Barta's bound for the Heisenberg model on a 15-site fragment of the square lattice

For 15 spins 1/2, H = Σ Sᵢ·Sⱼ over 19 bonds: 1–2, 1–5, 2–6, 3–4, 3–7, 4–5, 5–6, 5–8, 6–9, 7–10, 8–9, 8–12, 9–13, 10–11, 11–12, 12–13, 12–14, 13–15, 14–15. Bound the lowest energy E with total Sᶻ = 1/2, and the step from E to the lowest energy with Sᶻ = 3/2.

Bounds are rounded outwards (lower ones down, upper ones up) unless marked “about”. Errors and the step's range come from the printed bounds.

Rotating the sublattice {2,3,5,9,10,12,15} by π about z (Marshall) makes every exchange element −1/2, so E ≥ min Hψ/ψ for any ψ > 0 on the 6435 configurations with 7 spins down. By Lieb–Mattis the ground state has spin (8 − 7)/2 = 1/2, so E is its energy. If a counts antiparallel bonds, ψ = 1 has Hψ/ψ = 4.75 − a. As a is at most 19 and averages 19×2×7×8/(15×14) = 152/15, −14.25 ≤ E ≤ −5.383.

Take ψ = tᵃ with t = 1.32. Exchanging an antiparallel bond's spins adds −½t^(the change in a) to the diagonal energy. The worst configuration at each a:
a | configurations | down spins of the worst | Hψ/ψ
19 | 1 | {2,3,5,9,10,12,15} | −4.75 − ½(6t⁻² + 2t⁻³ + 7t⁻⁴ + 4t⁻⁵) ≥ −8.559
17 | 16 | {2,3,5,9,10,12,14} | −3.75 − ½(t² + t⁻¹ + 7t⁻² + 2t⁻³ + 4t⁻⁴ + 2t⁻⁵) ≥ −8.352
16 | 19 | {2,3,5,8,10,13,14} | −3.25 − ½(2 + 3t⁻¹ + 9t⁻² + 2t⁻³) ≥ −8.404
15 | 101 | {2,3,5,8,10,12,15} | −2.75 − ½(t⁴ + 4t⁻¹ + 10t⁻²) ≥ −8.653
14 | 209 | {2,3,5,8,9,10,15} | −2.25 − ½(t⁵ + 3 + t⁻¹ + 7t⁻² + 2t⁻³) ≥ −8.577
13 | 415 | {2,3,5,8,10,12,14} | −1.75 − ½(t⁴ + t³ + t² + 1 + 2t⁻¹ + 7t⁻²) ≥ −8.556
12 | 884 | {2,3,8,9,10,12,14} | −1.25 − ½(t⁵ + t² + t + 5 + t⁻¹ + 3t⁻²) ≥ −8.525
11 | 1021 | {2,3,6,9,10,13,14} | −0.75 − ½(t⁵ + t⁴ + t² + t + 3 + t⁻¹ + 3t⁻²) ≥ −8.543
10 | 1310 | {2,3,7,8,9,12,14} | −0.25 − ½(t⁵ + 4t² + t + 3 + t⁻¹) ≥ −8.278
9 | 1128 | {2,3,6,9,10,13,15} | 0.25 − ½(2t⁵ + t⁴ + 2t² + 2 + 2t⁻²) ≥ −8.592
8 | 688 | {1,4,5,8,11,12,13} | 0.75 − ½(t⁵ + t⁴ + 4t² + t + 1) ≥ −7.417
7 | 421 | {1,4,5,8,11,12,14} | 1.25 − ½(2t⁵ + t⁴ + 4t²) ≥ −7.761
6 | 145 | {1,2,3,7,10,14,15} | 1.75 − ½(2t⁴ + 2t³ + 2t²) ≥ −5.329
5 | 61 | {3…9} | 2.25 − ½(t⁵ + 2t⁴ + t³ + t²) ≥ −4.811
4 | 12 | {1,3,4,5,7,10,11} | 2.75 − ½(t⁴ + 2t³ + t²) ≥ −1.940
3 | 4 | {1…7} | 3.25 − ½(t⁵ + t⁴ + t²) ≥ −1.143
So E ≥ −8.653. Raising t worsens the row a = 9, and lowering it a = 15. Numerically, those values of a hold 1.0% and 16% of the true state's weight.

For comparison, H is the sum of the stars of 2, 3 and 4 bonds around {2,3,5,9,10,12,15}, with the minima −(2 + 2)/4, −(3 + 2)/4 and −(4 + 2)/4, so E ≥ −4×1 − 1.25 − 2×1.5 = −8.25.

The eigenvector certifies −7.64887 ≤ E ≤ −7.64886. Barta's and Rayleigh's bounds, each optimized, with parameters counted after symmetry and errors relative to that upper end:
  tᵃ (1 parameter): −8.651 (13%) and −7.194 (5.9%)
  a factor per bond and site (18 parameters): −8.249 (7.8%) and −7.368 (3.7%)
  + pairs at distance 2 (32 parameters, 0.3 s): −8.076 (5.6%) and −7.545 (1.4%)
  + all pairs (56 parameters, 2 s): −7.898 (3.3%) and −7.608 (0.53%)
Rayleigh's best t is about 1.482, and at its unrounded value Barta's bound is about −12.9.

With 6 spins down, such functions give [−7.271, −6.915]. So by them alone the step lies between −7.271 + 7.608 = 0.337 and −6.915 + 7.898 = 0.983. That sector's eigenvector certifies [−6.94604, −6.94603], and the two eigenvectors narrow the difference to [0.70282, 0.70284].